A quantum dot of 14 unit cubes in three layers

Layer 1:
A · · · ·
B C · · ·
D E F G H
I · · · ·

Layer 2:
· · · · ·
· J · · ·
· K L · ·
· · · · ·

Layer 3:
· · · · ·
· · · · ·
· M N · ·
· · · · ·

Layers are stacked along z, with x to the right and y up the page. Bound the lowest eigenvalue λ of the continuum −∇² in the union of A to N, with ψ = 0 on its surface. Then bound the probabilities of some well-occupied cubes.

Bounds, including those on probabilities, are rounded outwards (lower ones down, upper ones up). Gaps and the probabilities' ranges come from the printed bounds.

Enlarging the dot lowers λ, so the enclosing 5×4×3 box gives λ ≥ π²(1/25 + 1/16 + 1/9) ≥ 2.108. The ball of the same volume 14, with a radius just under 1.4952, lies lower too (Faber–Krahn), so λ ≥ π²/1.4952² ≥ 4.414. Along a wall-to-wall chord of length ℓ, the kinetic energy is at least π²/ℓ² per unit probability. Summed over the axis-parallel chords through a point, 1/ℓ² is 1/25 + 1/9 + 1/4 = 361/900 in E; 1/9 + 1/4 + 1/4 = 11/18 in K; 1/4 + 1/4 + 1/4 = 3/4 in C; 1/25 + 1/16 + 1 = 441/400 in D; 1/25 + 1/9 + 1 = 259/225 in F; 1/16 + 1/4 + 1 = 21/16 in B; and no less in A, G, H, I, J, L, M and N. So λ ≥ 361π²/900 ≥ 3.958.

A plane section, which costs at least its own lowest level (certified separately), can replace two of the chords. Each cube then pays for its section and for the chord normal to it.

normal | sections and their lower bounds | a cheapest cube | λ ≥
x | CEJKM 4.69; ABDI 10.48; FLN 10.96; G, H 19.73 | E: 4.69 + π²/25 | 5.08
y | DEFGHKLMN 3.39; BCJ 9.58; A, I 19.73 | D: 3.39 + π²/16 | 4.00
z | ABCDEFGHI 4.29; JKL 9.58; MN 12.33 | E: 4.29 + π²/9 | 5.38

The inscribed 2×1×3 box EFKLMN gives λ ≤ 49π²/36 ≤ 13.44. A better trial state mixes the normalized ground states of four boxes, each extended by zero: u₁ on EFKLMN (2×1×3, level 13.44), u₂ on BCDE (2×2×1, level 14.81), u₃ on CEJK (1×2×2, level 14.81) and u₄ on DEFGH (5×1×1, level 20.14). Where they overlap, (∫uᵢuⱼ, ∫∇uᵢ·∇uⱼ) is (0.0684, 0.0751) for u₁u₂; (0.291, 1.77) for u₁u₃; (0.264, 3.01) for u₁u₄; (0.360, 2.67) for u₂u₃; (0.273, 3.49) for u₂u₄; (0.164, 0.877) for u₃u₄. These are rounded to the safe side, and ψ = 10u₁ + 6u₂ + 8u₃ + u₄ has ∫ψ² ≥ 301.508 and ∫|∇ψ|² ≤ 3509.784, so λ ≤ 11.65.

Hersch's method gives each shared face its own number p, and adds p∫ψ² over that face to the energy on one side and −p∫ψ² on the other, which changes nothing in total. Each cube then separates into intervals with these Robin coefficients at their ends (∞ at walls), and λ is at least the lowest cube's level. The table gives each interval's two coefficients and its ground state, with rounded constants and coordinates measured within the cube, and adds up the exact levels, each rounded down.

cube | x ends: ground state | y | z | level ≥
A | (∞, ∞): sin(πx) | (−3.2, ∞): sinh(3.19(1−y)) | (∞, ∞): sin(πz) | 9.86 − 10.18 + 9.86 = 9.54
B | (∞, −1.6): sinh(1.43x) | (0.1, 3.2): sin(1.27(1−y) + 0.38) | (∞, ∞): sin(πz) | −2.04 + 1.61 + 9.86 = 9.43
C | (1.6, ∞): sin(2.20(1−x)) | (−0.7, ∞): sin(0.921(1−y)) | (∞, 0.8): sin(1.96z) | 4.83 + 0.84 + 3.83 = 9.50
D | (∞, −1.5): sinh(1.29x) | (3.2, −0.1): sin(1.14y + 0.34) | (∞, ∞): sin(πz) | −1.66 + 1.30 + 9.86 = 9.50
E | (1.5, 1.6): cos(1.56x − 0.77) | (∞, 0.7): sin(1.92y) | (∞, 0.5): sin(1.84z) | 2.44 + 3.68 + 3.37 = 9.49
F | (−1.6, 3.2): sinh(1.55(1−x) + 0.53) | (∞, ∞): sin(πy) | (∞, −0.2): sin(1.43z) | −2.41 + 9.86 + 2.05 = 9.50
G | (−3.2, 3.2): exp(−3.2x) | (∞, ∞): sin(πy) | (∞, ∞): sin(πz) | −10.24 + 9.86 + 9.86 = 9.48
H | (−3.2, ∞): sinh(3.19(1−x)) | (∞, ∞): sin(πy) | (∞, ∞): sin(πz) | −10.18 + 9.86 + 9.86 = 9.54
I | (∞, ∞): sin(πx) | (∞, −3.2): sinh(3.19y) | (∞, ∞): sin(πz) | 9.86 − 10.18 + 9.86 = 9.54
J | (∞, ∞): sin(πx) | (−1.3, ∞): sinh(0.978(1−y)) | (−0.8, ∞): sin(0.759(1−z)) | 9.86 − 0.96 + 0.57 = 9.47
K | (∞, 1.5): sin(2.17x) | (∞, 1.3): sin(2.12y) | (−0.5, 2): sin(0.575(1−z) + 0.28) | 4.72 + 4.49 + 0.33 = 9.54
L | (−1.5, ∞): sinh(1.29(1−x)) | (∞, ∞): sin(πy) | (0.2, 1.5): cos(1.11z − 0.18) | −1.66 + 9.86 + 1.23 = 9.43
M | (∞, 0.5): sin(1.84x) | (∞, ∞): sin(πy) | (−2, ∞): sinh(1.92(1−z)) | 3.37 + 9.86 − 3.67 = 9.56
N | (−0.5, ∞): sin(1.17(1−x)) | (∞, ∞): sin(πy) | (−1.5, ∞): sinh(1.29(1−z)) | 1.35 + 9.86 − 1.66 = 9.55

Hence λ ≥ 9.43, set by B and L, which beats the planes' 5.38. Subdividing tightens this. Each row below uses the optimal p on its grid for the lower bound, and Rayleigh–Ritz with piecewise triquadratic functions for the upper one. Graded parts grow as 1:3:5 from both ends.

parts per side | numbers p | functions | lower | upper | gap/upper | time
1 | 17 | 35 | 9.51 | 10.87 | 13% | 10 ms
2 equal | 236 | 543 | 9.86 | 10.68 | 7.7% | 50 ms
4 equal | 2288 | 5663 | 10.20 | 10.59 | 3.7% | 0.6 s
4 graded | 2288 | 5663 | 10.29 | 10.57 | 2.6% | 0.6 s
6 graded | 8172 | 20735 | 10.41 | 10.55 | 1.3% | 4.3 s

Add a potential ±v where the ground state has probability P. As a trial state it gives λ(±v) ≤ λ ± vP, so with λ ≤ 10.55, Hersch's lower bounds on λ(+v) and λ(−v) confine P.

place | v | λ(+v) ≥ | λ(−v) ≥ | proved range of P | best trial state
E | 5 | 11.40 | 8.31 | 17.0% to 44.8% | 30.5%
K | 5 | 11.14 | 8.51 | 11.8% to 40.8% | 24.6%
C | 5 | 10.82 | 9.08 | 5.4% to 29.4% | 15.2%